Anticommuting sets for the transverse-field Ising model on an infinite decorated chain of three sites per cell

Each site has a spin ½ with Pauli matrices X, Y, Z, and a string is a product of these. H is the sum of h over all shifts of the site numbers by multiples of 3. Enclose the ground-state energy per cell, e₀, for
  (a) h = −2Z₁Z₂ − 2Z₁Z₃ − 2Z₁Z₄ − 2Z₂Z₆ − 5X₁ − 5X₂ − 5X₃
  (b) h = 3Z₁Z₂ + 3Z₁Z₃ + 3Z₁Z₄ + 3Z₂Z₆ − X₁ − X₂ − X₃
  (c) h = Z₁Z₂ + Z₁Z₃ + 2Z₁Z₄ + Z₂Z₆ − 5X₁ − 5X₂ − 3X₃

Bounds are rounded outwards (lower ones down, upper ones up). Percentages come from the rounded numbers as printed.

(a) Giving each term its own lowest eigenvalue, e₀ ≥ −23. After averaging the state over shifts, a string and its shifts have the same mean. These terms anticommute:
  Z₁Z₂ with X₁, X₂
  Z₁Z₃ with X₁, X₃
  Z₁Z₄ with X₁, X₄
  Z₂Z₆ with X₂, X₆
A sum Σ aP of mutually anticommuting strings squares to Σ a², so it is at least −√(Σ a²). Splitting the terms into such groups,
  −5X₁ − 2Z₁Z₂ ≥ −√(25 + 4) = −√29
  −5X₂ − 2Z₂Z₆ ≥ −√(25 + 4) = −√29
  −5X₃ − 2Z₁Z₃ ≥ −√(25 + 4) = −√29
  −2Z₁Z₄ ≥ −2
and e₀ ≥ −2 − 3√29 ≥ −18.1555.

Putting a = ⟨P⟩ gives Σ⟨P⟩² ≤ 1 on any such set. These inequalities can be added with weights, even where the sets overlap. The weighted sets
  1 × {Z₁Z₂, X₁}
  2 × {Z₁Z₂, X₂}
  3 × {Z₁Z₃, X₃}
  3 × {Z₁Z₄, X₁}
  2 × {Z₂Z₆, X₂}
  1 × {Z₂Z₆, X₆}
add up to 3⟨Z₁Z₂⟩² + 3⟨Z₁Z₃⟩² + 3⟨Z₁Z₄⟩² + 3⟨Z₂Z₆⟩² + 4⟨X₁⟩² + 4⟨X₂⟩² + 4⟨X₃⟩² ≤ 12. By Cauchy–Schwarz, with each squared coupling divided by its coefficient in that sum,
  ⟨h⟩² ≤ 12·(4/3 + 4/3 + 4/3 + 4/3 + 25/4 + 25/4 + 25/4) = 289,
so e₀ ≥ −17.

For an upper bound, take the state (unnormalized, with Z = 1 on ↑), repeated every three sites:
  4|↑↑↑⟩ + 3|↑↑↓⟩ + 3|↑↓↑⟩ + 2|↑↓↓⟩ + 2|↓↑↑⟩ + 2|↓↑↓⟩ + 2|↓↓↑⟩ + 2|↓↓↓⟩ on sites 1, 2 and 3, with ⟨X₁⟩ = 8/9, ⟨Z₁⟩ = 11/27, ⟨X₂⟩ = ⟨X₃⟩ = 26/27, ⟨Z₂⟩ = ⟨Z₃⟩ = ⟨Z₁Z₂⟩ = ⟨Z₁Z₃⟩ = 2/9
A term's mean is the product of its parts' means in the blocks. This gives ⟨h⟩ = −2·(2/9) − 2·(2/9) − 2·(11/27)·(11/27) − 2·(2/9)·(2/9) − 5·(8/9) − 5·(26/27) − 5·(26/27) ≤ −15.3936.

Hence −17 ≤ e₀ ≤ −15.3936, a gap of 10% of the trial energy's depth below the spectrum's mean (at 0). A ring of 12 sites gives −15.892 (uncertified).

(b) Term by term, e₀ ≥ −15. Grouping the terms,
  −X₁ + 3Z₁Z₂ ≥ −√(1 + 9) = −√10
  −X₂ + 3Z₂Z₆ ≥ −√(1 + 9) = −√10
  −X₃ + 3Z₁Z₃ ≥ −√(1 + 9) = −√10
  3Z₁Z₄ ≥ −3
and e₀ ≥ −3 − 3√10 ≥ −12.4869.

The weighted sets
  1 × {Z₁Z₂, X₁}
  2 × {Z₁Z₂, X₂}
  3 × {Z₁Z₃, X₃}
  3 × {Z₁Z₄, X₁}
  2 × {Z₂Z₆, X₂}
  1 × {Z₂Z₆, X₆}
add up to 3⟨Z₁Z₂⟩² + 3⟨Z₁Z₃⟩² + 3⟨Z₁Z₄⟩² + 3⟨Z₂Z₆⟩² + 4⟨X₁⟩² + 4⟨X₂⟩² + 4⟨X₃⟩² ≤ 12. By Cauchy–Schwarz,
  ⟨h⟩² ≤ 12·(9/3 + 9/3 + 9/3 + 9/3 + 1/4 + 1/4 + 1/4) = 153,
so e₀ ≥ −3√17 ≥ −12.3694.

For an upper bound, take these blocks side by side, repeated every six sites:
  7|↓↑↑⟩ + |↓↑↓⟩ + |↓↓↑⟩ on sites 1, 2 and 3, with ⟨X₁⟩ = 0, ⟨Z₁⟩ = −1, ⟨X₂⟩ = ⟨X₃⟩ = 14/51, ⟨Z₂⟩ = ⟨Z₃⟩ = 49/51, ⟨Z₁Z₂⟩ = ⟨Z₁Z₃⟩ = −49/51
  |↑↑↓⟩ + |↑↓↑⟩ + 7|↑↓↓⟩ on sites 4, 5 and 6, with ⟨X₄⟩ = 0, ⟨Z₄⟩ = 1, ⟨X₅⟩ = ⟨X₆⟩ = 14/51, ⟨Z₅⟩ = ⟨Z₆⟩ = ⟨Z₄Z₅⟩ = ⟨Z₄Z₆⟩ = −49/51
The terms of h and of its shift by 3 give e₀ ≤ [3·(−49/51) + 3·(−49/51) + 3·(−1) + 3·(49/51)·(−49/51) − 14/51 − 14/51 + 3·(−49/51) + 3·(−49/51) + 3·(−1) + 3·(−49/51)·(49/51) − 14/51 − 14/51]/2 = −3492/289 ≤ −12.0830.

Hence −12.3694 ≤ e₀ ≤ −12.0830, a gap of 2.4% of the trial energy's depth below the spectrum's mean (at 0). A ring of 12 sites gives −12.209.

(c) Term by term, e₀ ≥ −18. Grouping the terms,
  −5X₁ + 2Z₁Z₄ ≥ −√(25 + 4) = −√29
  −5X₂ + Z₁Z₂ ≥ −√(25 + 1) = −√26
  −3X₃ + Z₁Z₃ ≥ −√(9 + 1) = −√10
  Z₂Z₆ ≥ −1
and e₀ ≥ −1 − √10 − √26 − √29 ≥ −14.6465.

The weighted sets
  4 × {Z₁Z₂, X₂}
  4 × {Z₁Z₃, X₃}
  7 × {Z₁Z₄, X₁}
  3 × {Z₂Z₆, X₂}
add up to 4⟨Z₁Z₂⟩² + 4⟨Z₁Z₃⟩² + 7⟨Z₁Z₄⟩² + 3⟨Z₂Z₆⟩² + 7⟨X₁⟩² + 7⟨X₂⟩² + 4⟨X₃⟩² ≤ 18. By Cauchy–Schwarz,
  ⟨h⟩² ≤ 18·(1/4 + 1/4 + 4/7 + 1/3 + 25/7 + 25/7 + 9/4) = 2721/14,
so e₀ ≥ −13.9413.

For an upper bound, take the state, repeated every three sites:
  5|↑↑↑⟩ + 7|↑↑↓⟩ + 6|↑↓↑⟩ + 6|↑↓↓⟩ + 6|↓↑↑⟩ + 6|↓↑↓⟩ + 7|↓↓↑⟩ + 5|↓↓↓⟩ on sites 2, 4 and 6, with ⟨X₂⟩ = ⟨X₄⟩ = 72/73, ⟨Z₂⟩ = ⟨Z₄⟩ = 0, ⟨X₆⟩ = 71/73, ⟨Z₂Z₆⟩ = ⟨Z₄Z₆⟩ = −12/73
This gives ⟨h⟩ = −12/73 − 12/73 − 5·(72/73) − 5·(72/73) − 3·(71/73) = −957/73 ≤ −13.1095.

Hence −13.9413 ≤ e₀ ≤ −13.1095, a gap of 6.3% of the trial energy's depth below the spectrum's mean (at 0). A ring of 12 sites gives −13.403.